Slowest relaxation of a stirred mixture of 4 species

N particles react by
A + C ⇌ A + D, k = 2 forward, 2 back
A + C ⇌ 2B, k = 9 forward, 1 back
A + D ⇌ 2B, k = 9 forward, 1 back
2C ⇌ 2D, k = 2 forward, 2 back
C + D ⇌ 2D, k = 2 forward, 2 back
at rates k·nn′/N, or k·n(n − 1)/N for like reactants. Bound the master equation's least nonzero decay rate Δ, over all compositions, as N → ∞.

All bounds are rounded outwards (lower ones down, upper ones up). The percentage width comes from the printed bounds.

Write dp/dt = −Hp/N. Detailed balance holds at A:B:C:D = 1:3:1:1, so H is similar to a sum of positive terms hᵢⱼ, one for each pair of particles. It conserves n(B) + 2n(C) + 2n(D). Two particles: H = [[11,−2,−2], [−2,11,−2], [−9,−9,4]] on AC,AD,BB; H = [[4,0,−4], [0,2,−4], [−4,−2,8]] on CC,CD,DD; and H = 0 on any other pair. So a pair term has norm 13.

Upper bounds. The fractions obey a′ = −9ac − 9ad + 2b², b′ = 18ac + 18ad − 4b², c′ = −11ac + 2ad + b² − 4c² − 2cd + 6d², d′ = 2ac − 11ad + b² + 4c² + 2cd − 6d². Near an equilibrium, linear observables are eigenfunctions up to an error of order 1/√N, so each nonzero eigenvalue x of the linearized dynamics is at least Δ. Among the species present, its matrix is minus the Jacobian. For absent species it is instead minus the rate matrix of one such particle in that background, which counts as lost when a reaction leaves two of them. A search for equilibria with low x gave these examples. By composition A:B:C:D,
1:0:0:0 has [[0,0,0,0], [0,0,0,0], [0,0,11,−2], [0,0,−2,11]], x²(x − 9)(x − 13) = 0, so Δ ≤ 9.
0:0:1:1 has [[9,0,0,0], [0,0,0,0], [0,0,5,−5], [0,0,−5,5]], x²(x − 9)(x − 10) = 0, so Δ ≤ 9.
1:3:1:1 has [[6,−4,3,3], [−12,8,−6,−6], [3,−2,7,−4], [3,−2,−4,7]]/2, x²(2x − 11)(2x − 17) = 0, so Δ ≤ 11/2.
1:6:4:4 has [[24,−8,3,3], [−48,16,−6,−6], [12,−4,17,−14], [12,−4,−14,17]]/5, x²(5x − 31)(5x − 43) = 0, so Δ ≤ 31/5.

Lower bounds. H² sums products of pair terms that coincide (≥ 0), share one particle (T) or are disjoint (R ≥ 0). If T + tR ≥ κH for n particles and some fixed t, averaging over the n-subsets of N particles gives T + tR(n − 3)/(N − 3) ≥ κH(N − 2)/(n − 2). For large N the left side is at most H², so Δ ≥ κ/(n − 2). For n = 3, κ is the least generalized eigenvalue away from the zero mode. On the classes of connected states on which H acts:
AAC,AAD,ABB: H = [[22,−4,−2], [−4,22,−2], [−18,−18,4]], T = [[250,−88,−18], [−88,250,−18], [−162,−162,36]], (κ − 9)(κ − 13) = 0, κ = 9
ABC,ABD,BBB: H = [[11,−2,−6], [−2,11,−6], [−9,−9,12]], T = [[36,36,−48], [36,36,−48], [−72,−72,96]], κ(κ − 8) = 0, κ = 0
ACC,ACD,ADD,BBC,BBD: H = [[26,−2,−4,−2,0], [−4,24,−8,−2,−2], [−4,−4,30,0,−2], [−18,−9,0,4,0], [0,−9,−18,0,4]], T = [[418,−48,−160,−30,12], [−96,354,−288,−22,−14], [−160,−144,610,16,−34], [−270,−99,144,18,18], [108,−63,−306,18,18]], (κ − 9)(341κ³ − 9867κ² − 5691κ + 1244529) = 0, κ = −9.910
BCC,BCD,BDD: H = [[4,0,−4], [0,2,−4], [−4,−2,8]], T = [[0,0,0], [0,0,0], [0,0,0]], κ² = 0, κ = 0
CCC,CCD,CDD,DDD: H = [[12,0,−4,0], [0,8,−4,−12], [−12,−4,12,−12], [0,−4,−4,24]], T = [[96,0,−48,48], [0,72,−8,−192], [−144,−8,144,−264], [48,−64,−88,408]], 3κ³ − 96κ² + 900κ − 2560 = 0, κ = 5.635
That proves nothing.
For n = 4, t = 1, κ is the least generalized eigenvalue away from the zero mode. On the worst classes of connected states on which H acts:
AABC,AABD,ABBB: H = [[22,−4,−6], [−4,22,−6], [−18,−18,12]], T + R = [[322,−16,−102], [−16,322,−102], [−306,−306,204]], (κ − 13)(κ − 17) = 0, κ = 13
AACC,AACD,AADD,ABBC,ABBD,BBBB: H = [[48,−4,−4,−2,0,0], [−8,46,−12,−2,−2,0], [−4,−6,52,0,−2,0], [−36,−18,0,15,−2,−12], [0,−18,−36,−2,15,−12], [0,0,0,−9,−9,24]], T + R = [[1820,−272,−304,−92,20,24], [−544,1708,−928,−76,−68,48], [−304,−464,2204,24,−96,24], [−1656,−684,432,250,110,−288], [360,−612,−1728,110,250,−288], [324,324,324,−216,−216,480]], κ = 2.206
ABCC,ABCD,ABDD,BBBC,BBBD: H = [[26,−2,−4,−6,0], [−4,24,−8,−6,−6], [−4,−4,30,0,−6], [−18,−9,0,12,0], [0,−9,−18,0,12]], T + R = [[490,−12,−160,−138,36], [−24,426,−216,−114,−90], [−160,−108,682,48,−150], [−414,−171,144,150,54], [108,−135,−450,54,150]], (κ − 17)(341κ³ − 12595κ² + 73245κ + 725361) = 0, κ = −5.007
ACCC,ACCD,ACDD,ADDD,BBCC,BBCD,BBDD: H = [[45,−2,−4,0,−2,0,0], [−6,41,−8,−12,−2,−2,0], [−12,−8,45,−18,0,−2,−2], [0,−4,−6,57,0,0,−2], [−27,−9,0,0,8,0,−4], [0,−18,−18,0,0,6,−4], [0,0,−9,−27,−4,−2,12]], T + R = [[1614,−112,−296,96,−76,12,16], [−336,1374,−480,−888,−60,−52,56], [−888,−480,1758,−1488,48,−56,−44], [96,−296,−496,2766,16,24,−100], [−1026,−270,216,216,68,18,−32], [324,−468,−504,648,36,52,4], [216,252,−198,−1350,−32,2,100]], κ = −2.030
BCCC,BCCD,BCDD,BDDD: H = [[12,0,−4,0], [0,8,−4,−12], [−12,−4,12,−12], [0,−4,−4,24]], T + R = [[96,0,−48,48], [0,72,−8,−192], [−144,−8,144,−264], [48,−64,−88,408]], 3κ³ − 96κ² + 900κ − 2560 = 0, κ = 5.635
That proves nothing.

Lower bounds on Δ as n grows. Knabe's version uses only the n-particle gap ε and the pair term's norm, and the other columns are κ/(n − 2):
n | largest matrix | gap ε of H ≥ | Knabe (ε − 13)/(n − 2) | t = 0 | t = 1 | t = 100 | seconds
3 | 5 | 2.756 | none | fails (≈ −9.9) | fails (≈ −9.9) | fails (≈ −9.9) | 0.02
4 | 7 | 5.976 | none | fails (≈ −2.7) | fails (≈ −2.5) | fails (≈ −2.5) | 0.02
5 | 9 | 11.58 | none | fails (≈ −1.2) | 0.307 | 4.90 | 0.06
7 | 15 | 24.44 | 2.288 | 0.551 | 2.58 | 5.06 | 0.1
10 | 26 | 41.45 | 3.55 | 1.56 | 3.70 | 5.17 | 0.2
15 | 51 | 69.32 | 4.33 | 2.16 | 4.42 | 5.28 | 0.4
25 | 126 | 124.3 | 4.83 | 2.61 | 4.89 | 5.36 | 1

So 5.36 ≤ Δ ≤ 11/2, a width of 2.5% of the upper bound. A worst state (uncertified) at n = 25, t = 100 has mean composition 17:49:17:17%, against 17:50:17:17% (100% in all before rounding) for the best equilibrium above.